Whole electrons as constraints: H₂SiF⁺ as the Si–F bond stretches, (6e, 5o)

The model geometry is planar C2v, with these bond lengths in Å: Si–F 1.57; each Si–H 1.47. Angle: H1–Si–H2 129°. From there Si–F is set to r = 1.57, 3.1, 3.9 and 5 Å, the pieces moving rigidly. At each point H is the Coulomb Hamiltonian of 6 electrons in the 5 active orbitals of a ¹A₁ CASSCF/def2-SVP solution, with 9 inner orbitals (5 a₁, 1 b₁, 3 b₂) kept full. This finite model is defined by its integrals in double precision, and its lower bounds say nothing about the continuum.

The active orbitals are rotated to diagonalize their Löwdin population on one side of the bond, A (F), assigned to A if that exceeds ½, and made natural within each side. At 5 Å, A has orbitals 1, 2, 3 and 4 of these (C2v labels), where outer means beyond the valence shells:
1 (a₁): F 2s
2 (b₁): F 2pπ
3 (a₁): F 2p
4 (b₁): outer F p
5 (a₁): on Si; Si 3p 69%, Si 3s 22%

E(r) is H's lowest singlet eigenvalue, in millihartree (mEh) from −389.136 hartree, and the stretching energy is E(5 Å) − E(1.57 Å). Do the density-matrix lower bounds share out fractions of an electron, and what does it buy to forbid that?

Energy bounds are rounded outwards (lower ones down, upper ones up). The gaps and percentages that follow come from the printed numbers, and are rounded up where marked ≤.

⟨H⟩ is linear in the one- and two-electron density matrices (the moments), so its minimum under conditions that every state obeys is a lower bound, here certified in interval arithmetic. The minimizing moments are called the optimum. With annihilators a, occupations n = a†a and their total N, ⟨B†B⟩ ≥ 0 for any linear combination B of monomials aa (D), a†a† (Q) or a†a (G). For aaa (T1) or a†aa (T2), the three-electron terms cancel in ⟨B†B + BB†⟩ ≥ 0. The moments are spin-invariant, and obey the sum rules ⟨X(N − 6)⟩ = ⟨XS_z⟩ = 0 for X = 1 or a†a.

A count K, meaning a sum of occupations with integer coefficients, has integer eigenvalues, so ⟨(K − j)(K − j − 1)⟩ ≥ 0 for every whole j. This cut is linear in the moments. It says that if ⟨K⟩ has the fractional part f, then K's variance is at least f(1 − f), where G only asks for 0.

Full CI gives a numerically exact trial state Ψ, and a stretching energy of 213.871 mEh. Each lower bound below is followed by its gap to the trial energy, as a share of that. N_A counts the active electrons on A, and is listed by its mean and variance (rounded and uncertified).
r | E ≤ | N_A in Ψ | E ≥ by DQG | its N_A | E ≥ by DQG+T1+T2 | its N_A
1.57 Å | 0.209 | 5.212, 0.419 | −0.792 (0.47%) | 5.211, 0.419 | 0.097 (0.052%) | 5.212, 0.419
3.1 Å | 207.695 | 5.011, 0.034 | 206.328 (0.64%) | 5.010, 0.035 | 207.687 (0.0037%) | 5.011, 0.034
3.9 Å | 213.887 | 5.000, 0.002 | 213.099 (0.37%) | 5.000, 0.003 | 213.885 (≤ 0.00094%) | 5.000, 0.002
5 Å | 214.080 | 5.000, 0.000 | 213.552 (0.25%) | 5.000, 0.000 | 214.079 (≤ 0.00047%) | 5.000, 0.000
At 5 Å neither optimum clearly breaks the cut for N_A, but other counts can still be too sharp.

At 5 Å, Ψ has the leading weights |22101⟩ 0.9966, |20121⟩ 0.0031, |21111⟩ 0.0002 (digits are occupations), and the mean occupations 2.00, 1.99, 1.00, 0.01, 1.00. The DQG optimum has 2.00, 1.99, 1.01, 0.01, 1.00. A search over coefficients 0 and ±1 now adds, one at a time, cuts that are violated by over 0.001 (n with no arrow counts both spins). Each line describes the optimum under the cuts above it, only the first few are shown, and a sum marked ≈ was taken before rounding. From DQG, each line's cut is the best of up to six tried.

From DQG, where E ≥ 213.552:
K = n₂↑ + n₃↑ − n₅↓ has the mean 0.9966 and the variance 0.0021, below 0.9966×0.0034 = 0.0034 (in Ψ, 0.9968 and 0.0033). Imposing ⟨K(K − 1)⟩ ≥ 0 gives E ≥ 213.623, with 13% of the gap closed.
K = n₁↑ + n₂↑ + n₄↓ + n₅↑ − n₁↓ − n₂↓ − n₄↑ has the mean 0.4999 and the variance 0.2471, below 0.4999×0.5001 = 0.2500 (in Ψ, 0.5000 and 0.2503). Imposing ⟨K(K − 1)⟩ ≥ 0 gives E ≥ 213.683, with 25% of the gap closed so far.

The lower bounds after a few rounds of such cuts, with the share of each gap that the cut for N_A alone closes, and that all of them close (– if the search found none violated by over 0.001 at the start, or there was no gap):
r | DQG and cuts | N_A alone | all cuts | DQG+T1+T2 and cuts | N_A alone | all cuts
1.57 Å | −0.792 (0.47%) | – | – | 0.097 (0.052%) | – | –
3.1 Å | 206.328 (0.64%) | – | – | 207.687 (0.0037%) | – | –
3.9 Å | 213.122 (0.36%) | – | 2.9% | 213.885 (≤ 0.00094%) | – | –
5 Å | 213.683 (0.19%) | – | 25% | 214.079 (≤ 0.00047%) | – | –

At 5 Å, DQG with cuts (0.8 s, the whole search included) is still looser than DQG+T1+T2 without (0.2 s). In this orbital space the stretching energy is at least 213.552 − 0.209 = 213.343 mEh by DQG, and at least 214.079 − 0.209 = 213.87 by DQG+T1+T2.